Quantum free energy of two quartic wells joined by a spring at T = 1

With ħ and Boltzmann's constant 1, H = (p_x² + p_y²)/2 + V on the whole plane, and V = (1/2)(x − y)² + x⁴ + y⁴. Bound F = −T ln Z, where Z = tr e^(−H/T).

Bounds are rounded outwards (lower ones down, upper ones up), and the gaps between them come from the printed numbers, unless stated otherwise.

Expanded, V = x⁴ + y⁴ + (1/2)x² − xy + (1/2)y².

Take a Gaussian state centred at 0 with covariances [5/16, 1/16; 1/16, 5/16] in position and [4/3, −1/6; −1/6, 4/3] in momentum. By Wick, ⟨x⁴⟩ = 75/256, ⟨y⁴⟩ = 75/256, ⟨x²⟩ = 5/16, ⟨xy⟩ = 1/16 and ⟨y²⟩ = 5/16, so ⟨H⟩ = 4/3 + 75/256 + 75/256 + 5/32 − 1/16 + 5/32 = 833/384. The covariances' product has eigenvalues (n + ½)² = 3/8, 7/16, and those Bose occupations give the entropy S = Σ[(n + 1)ln(n + 1) − n ln n] ≈ 0.8323. Any state has ⟨H⟩ − TS ≥ F (Gibbs–Bogoliubov), so F ≤ 1.3370.

Oscillator states |n,m⟩ of frequencies 2 and 2 have ⟨H⟩ = (3/8)n² + (3/8)m² + (13/8)n + (13/8)m + 13/8, whose lowest values are 1.625, 3.625, 3.625, 5.625, 6.375, 6.375. By Peierls's inequality their Boltzmann factors sum to at most Z, so all those with n, m ≤ 17 together give F ≤ 1.3555.

From below, V = (3/2)x² − xy + (3/2)y² − 1/2 + P with P = (x² − 1/2)² + (y² − 1/2)² ≥ 0. Dropping P lowers every level, and leaves a harmonic well with floor −1/2, Hessian [3, −1; −1, 3] and ω² = 2, 4. The floor plus Σ T ln(2 sinh(ω/2T)), about −0.50000 + 0.42856 + 0.85459, gives F ≥ 0.7831.

Golden–Thompson, tr e^(A+B) ≤ tr e^A e^B, puts F above its classical value: Z ≤ (T/2π) ∫e^(−V/T). The first factor is 0.15915, and interval arithmetic puts the integral at most 2.515, so F ≥ 0.9156.

Jensen's inequality for paths about their centroid (Feynman–Hibbs) smears V with variance 1/(12T) = 1/12 into x⁴ + y⁴ + x² − xy + y² + 1/8. The same formula then bounds Z from below, with an integral of at least 1.69899, so F ≤ 1.3079.

Another split, picked for its gap in a larger basis, is V = (11/2)x² − xy + (11/2)y² − 25/2 + P with P = (x² − 5/2)² + (y² − 5/2)². Now keep P, and let Π project on the harmonic well's states of few quanta. The levels of ΠHΠ bound F from above. Replacing P by the smaller PΠ(ΠPΠ)⁻¹ΠP (Bazley–Fox) bounds it from below, and changes only finitely many harmonic levels, so the rest sum exactly. Gaps are relative to the estimated mean energy above V's minimum, Δ ≈ 2.18.
quanta | states | F ≥ | F ≤ | gap/Δ | time
1 | 3 | −3.819 | 1.710 | 254% | <0.01 s
2 | 6 | −1.067 | 1.418 | 114% | <0.01 s
4 | 15 | 1.245 | 1.296 | 2.3% | <0.01 s
6 | 28 | 1.2842 | 1.2858 | 0.073% | <0.01 s
8 | 45 | 1.284829 | 1.284927 | 0.0045% | 0.02 s
12 | 91 | 1.2848570 | 1.2848578 | 3.7×10⁻⁵% | 0.03 s
With 15 states the first levels lie in [1.589, 1.592], [3.20, 3.30], [3.75, 3.80], [5.13, 5.24], [5.65, 5.98], [5.94, 6.26]. With the first split, 45 states would leave an unrounded gap of 0.10% of Δ. That split's harmonic bound beats the first row's lower bound.

These are the bounds on F over a range of temperatures, with each simple method's parameters chosen anew.
T | harmonic: F ≥ | classical: F ≥ | 91 states | Gaussian: F ≤ | Peierls: F ≤ | Hibbs: F ≤
2 | −0.989 | −0.381 | [−0.128, −0.127] | 0.002 | −0.005 | −0.121
1 | 0.783 | 0.915 | [1.284, 1.285] | 1.337 | 1.356 | 1.308
1/2 | 1.208 | 1.018 | [1.566, 1.567] | 1.592 | 1.607 | 1.666
1/4 | 1.265 | 0.793 | [1.589, 1.590] | 1.611 | 1.625 | 2.105